Replacing the long-range repulsion in an acyclic C₁₂H₁₄ hydrocarbon by a short-range lower bound

The molecule is C₁₂H₁₄, with the SMILES C=CC(=C)C(C=C)=C(C=C)C=C. Its 12 carbons, numbered in that order, have one π orbital each, and the 11 bonds are 1–2–3–4, 5–6–7, 8–9–10, 11–12, 3–5, 5–8 and 8–11. The Hamiltonian is H = −Σ tᵢⱼhᵢⱼ + U Σ nᵢ↑nᵢ↓ + Σ Vᵢⱼ(nᵢ − 1)(nⱼ − 1), where hᵢⱼ = Σσ (c†ᵢσ cⱼσ + h.c.) hops along a bond. The hopping tᵢⱼ is 2.2 eV on 2–3, 3–5, 5–6, 8–9 and 8–11, and 2.6 eV on the other bonds, with U = 11.13 eV. The geometry is idealized as flat, with bonds of 1.4 Å and 120° angles; 1–2–3–5, 2–3–5–8, 8–5–6–7, 3–5–8–9, 5–8–9–10 and 5–8–11–12 are trans. The last sum has each pair of atoms once. At r Å apart, Vᵢⱼ is the Mataga–Nishimoto form U/(1 + Ur/14.4) rounded to 0.01 eV, which at the shortest distances gives 5.35 eV at 1.40 Å, 3.87 eV at 2.425 Å and 3.52 eV at 2.80 Å.

E₀ is the lowest energy of this finite Pariser–Parr–Pople model with 12 π electrons. How much of the repulsion can a short-range model keep, while staying below it as an operator?

Bounds are rounded outwards (lower ones down, upper ones up), and the uniform repulsion W is rounded down. Errors come from the printed numbers.

Up to one-body terms the repulsion is ½Σᵢⱼ Vᵢⱼnᵢnⱼ, with Vᵢᵢ = U. Some of its rows are:
atom 1: 11.13, 5.35, 3.87, 3.52, 2.88, 2.62, 2.88, 2.34, 1.95, 1.68, 2.27, 1.87
atom 2: 5.35, 11.13, 5.35, 3.87, 3.87, 3.52, 3.87, 2.88, 2.34, 1.95, 2.62, 2.09
atom 3: 3.87, 5.35, 11.13, 5.35, 5.35, 3.87, 3.52, 3.87, 2.88, 2.34, 3.52, 2.62
atom 4: 3.52, 3.87, 5.35, 11.13, 3.87, 2.88, 2.62, 3.52, 2.62, 2.27, 3.87, 2.88
atom 5: 2.88, 3.87, 5.35, 3.87, 11.13, 5.35, 3.87, 5.35, 3.87, 2.88, 3.87, 2.88
atom 6: 2.62, 3.52, 3.87, 2.88, 5.35, 11.13, 5.35, 3.87, 3.52, 2.62, 2.88, 2.34

Put xᵢ = nᵢ − 1, so that Σxᵢ = 0; all eigenvalues below are on such neutral vectors. If V − W is positive semidefinite on them, dropping ½x·(V − W)x can only lower the energy. This is Onsager's argument, and it leaves the repulsion W and a one-body potential. The simpler model's ground state, tried in the full H, also gives an upper bound. A uniform on-site W can be as large as V's least eigenvalue, 4.519 eV, whose charge pattern is (0.08, −0.19, 0.43, −0.13, −0.56, 0.28, −0.08, 0.49, −0.25, 0.08, −0.21, 0.07). With W = 4.51 eV, the dropped term's mean in H's numerical ground state is spread over V's eigenvectors as follows.

eigenvalue v | ⟨x²⟩ along it | ½(v − 4.51)⟨x²⟩
4.519 | 0.5433 | 0.002
4.829 | 0.4921 | 0.078
5.173 | 0.4751 | 0.157
5.400 | 0.5074 | 0.226
5.933 | 0.4812 | 0.342
6.376 | 0.4310 | 0.402
7.305 | 0.1893 | 0.265
8.544 | 0.0887 | 0.179
9.567 | 0.1204 | 0.304
11.381 | 0.0603 | 0.207
15.757 | 0.0458 | 0.258

A small semidefinite program then chooses, for each of three ranges, a W that is positive semidefinite on neutral vectors and makes that mean nearly least, and V − W ⪰ 0 is checked exactly after rounding. The longest-ranged W is not shown. The table has each entry where some W isn't 0.

atom or pair | V | W on-site | W up to one bond
1 | 11.13 | 6.03 | 7.19
2 | 11.13 | 4.51 | 6.20
3 | 11.13 | 3.97 | 5.84
4 | 11.13 | 5.84 | 6.41
5 | 11.13 | 4.54 | 5.81
6 | 11.13 | 4.02 | 6.80
7 | 11.13 | 6.54 | 7.19
8 | 11.13 | 4.40 | 6.19
9 | 11.13 | 4.52 | 6.69
10 | 11.13 | 5.93 | 7.17
11 | 11.13 | 4.60 | 6.27
12 | 11.13 | 5.93 | 6.93
1–2 | 5.35 | 0 | 1.12
2–3 | 5.35 | 0 | 0.81
3–4 | 5.35 | 0 | 0.65
3–5 | 5.35 | 0 | 0.67
5–6 | 5.35 | 0 | 0.80
5–8 | 5.35 | 0 | 0.79
6–7 | 5.35 | 0 | 1.61
8–9 | 5.35 | 0 | 0.94
8–11 | 5.35 | 0 | 1.01
9–10 | 5.35 | 0 | 1.64
11–12 | 5.35 | 0 | 1.29

Each interacting model's energy is certified by Barta's inequality in Lieb's cone of spin-reflection-positive states, in about 13 s. The best determinant found, which breaks spin symmetry with |n↑ − n↓| up to 0.66, gives −18.526 eV, which is 3.140 eV above the last row's upper bound. Errors are measured from that bound, as shares of this correlation energy.

W | largest eigenvalue of V − W | dropped term's mean in H's state | Σ⟨nᵢ↑nᵢ↓⟩ in the simpler model | E₀ ≥ | E₀ ≤ | lower bound's error
none (Hartree) | 15.76 | 10.166 | 3.00 | −35.666 | −17.527 | 446%
uniform on-site | 11.25 | 2.420 | 2.02 | −24.391 | −21.305 | 87%
on-site | 10.63 | 1.587 | 1.90 | −23.438 | −21.446 | 56%
up to one bond | 7.45 | 0.799 | 1.81 | −22.514 | −21.611 | 27%
up to two bonds | 7.29 | 0.527 | 1.78 | −22.221 | −21.635 | 18%
all of V | 0.00 | 0.000 | 1.72 | −21.667 | −21.666 | –

Cutting V off in the fluctuations x, while keeping the one-body potential, isn't safe. Taking U alone or U and the bonds' Vᵢⱼ as W leaves least eigenvalues of −6.61 and −8.54 eV in V − W, and gives energies of about −14.849 and −21.932 eV, the first of which is above E₀.